Four electrons on a ring with a barrier

Four electrons (ħ = m = 1) move in the continuum on a ring of circumference 10, with −5 ≤ x ≤ 5, in the potential v(x) = χ[−0.25, 0.25], where χ is 1 on its interval and 0 elsewhere. They have the softened Coulomb repulsion w(r) = 1/√(r² + 0.25) along the chord r = (10/π)|sin(πΔx/10)|. E is the lowest singlet without flux. What does a flux Φ of half a quantum do?

Bounds, including those on w and one-electron levels, are rounded outwards (lower ones down, upper ones up). Gaps come from the printed numbers.

The lowest one-electron levels are:
Φ | orbital | free wavenumber | energy to first order in v | certified at least
0 | 1 | 0 | 0 + 0.050 | 0.027
0 | 2, 3 | ±(1/5)π | 0.197 + 0.050 ± 0.049 | 0.198, 0.283
0 | 4, 5 | ±(2/5)π | 0.790 + 0.050 ± 0.047 | 0.792, 0.886
0 | 6, 7 | ±(3/5)π | 1.777 + 0.050 ± 0.043 | 1.783, 1.873
½ | 1, 2 | ±(1/10)π | 0.049 + 0.050 ± 0.050 | 0.049, 0.116
½ | 3, 4 | ±(3/10)π | 0.444 + 0.050 ± 0.048 | 0.445, 0.538
Dropping w gives E ≥ 2 × 0.027 + 2 × 0.198 = 0.450, and w ≥ w(10/π) ≥ 0.310 for each of six pairs raises that to 2.310.

A preliminary trial state gives E ≤ 3.61. Bazley's inequality w ≥ P[P(w + c)⁻¹P]⁻¹P − c holds for any projection P and shift c > 0. If P keeps the orbital products with energy under the cutoff 3.61 + 6c, all others stay at or above 3.61, and a finite matrix gives the bound. Projected singly, the pairs in the orbitals (1,1,2,2), even or odd under exchange, would trade means for harmonic means:
pair | number | ⟨w⟩ | 1/⟨1/(w + 0.3)⟩ − 0.3
(1,1) even | 1 | 0.689 | 0.541
(1,2) odd | 3 | 0.651 − 0.266 ≈ 0.385 | 0.369
(1,2) even | 1 | 0.651 + 0.266 ≈ 0.917 | 0.737
(2,2) even | 1 | 0.718 | 0.538
First order is about 0.450 + 0.689 + 3 × 0.385 + 0.917 + 0.718 ≈ 3.929. The cutoff 5.41 keeps 282 singlets and gives 3.585. The best trial state's main configurations in the first eight orbitals have these uncertified weights.
orbitals | energy | in that matrix's lowest state | in the best trial state
(1,1,2,2) | 2 × 0.027 + 2 × 0.198 = 0.450 | 0.7148 | 0.7061
(1,2,3,4) | 0.027 + 0.198 + 0.283 + 0.792 = 1.300 | 0.0691 | 0.0706
(1,1,3,3) | 2 × 0.027 + 2 × 0.283 = 0.620 | 0.0492 | 0.0519
(2,2,3,3) | 2 × 0.198 + 2 × 0.283 = 0.962 | 0.0496 | 0.0488
(1,2,2,3) | 0.027 + 2 × 0.198 + 0.283 = 0.706 | 0.0400 | 0.0396
(1,2,2,5) | 0.027 + 2 × 0.198 + 0.886 = 1.309 | 0.0117 | 0.0120
(1,1,2,6) | 2 × 0.027 + 0.198 + 1.783 = 2.035 | 0.0085 | 0.0091
all others | – | 0.0571 | 0.0619

Rayleigh–Ritz gives upper bounds, and gaps are relative to w's effect, 3.14.
c | cutoff | states | lower | upper | gap | time
0.3 | 5.41 | 282 | 3.585 | 3.597 | 0.38% | 0.26 s
1 | 9.61 | 930 | 3.5918 | 3.5947 | 0.092% | 1.4 s
So 3.5918 ≤ E ≤ 3.5947. The trial state has ⟨Σw⟩ ≈ 2.92 and largest natural occupations 1.757, 1.739, 0.335, 0.134.

The same method encloses the other states.
state | bound without w | main orbitals and weight | lower | upper | minus E
lowest triplet at Φ = 0 | 0.535 | (1,1,2,3), 84% | 3.5549 | 3.5576 | [−0.0398, −0.0342]
lowest quintet at Φ = 0 | 1.300 | (1,2,3,4), 99% | 3.97330 | 3.97372 | [0.37860, 0.38192]
lowest singlet at Φ = ½ | 0.330 | (1,1,2,2), 82% | 3.4521 | 3.4533 | [−0.1426, −0.1385]
lowest triplet at Φ = ½ | 0.659 | (1,1,2,3), 80% | 3.6816 | 3.6843 | [0.0869, 0.0925]
lowest quintet at Φ = ½ | 1.148 | (1,2,3,4), 99% | 3.82956 | 3.83001 | [0.23486, 0.23821]
The flux lowers the ground state by between 0.1016 and 0.1055. The ground state is a triplet at Φ = 0 and a singlet at Φ = ½.

Other repulsions give:
w | ground state at Φ = 0 | at Φ = ½ | shift
0.1/√(r² + 0.25) | singlet [0.79349, 0.79383] | singlet [0.66762, 0.66801] | [−0.12621, −0.12548]
0.25/√(r² + 0.25) | singlet [1.2914, 1.2927] | singlet [1.1578, 1.1590] | [−0.1349, −0.1324]
0.5/√(r² + 0.25) | singlet or triplet [2.0875, 2.0904] | singlet [1.9470, 1.9498] | [−0.1434, −0.1377]
1.5/√(r² + 0.25) | triplet [4.9562, 4.9639] | singlet [4.8815, 4.8863] | [−0.0824, −0.0699]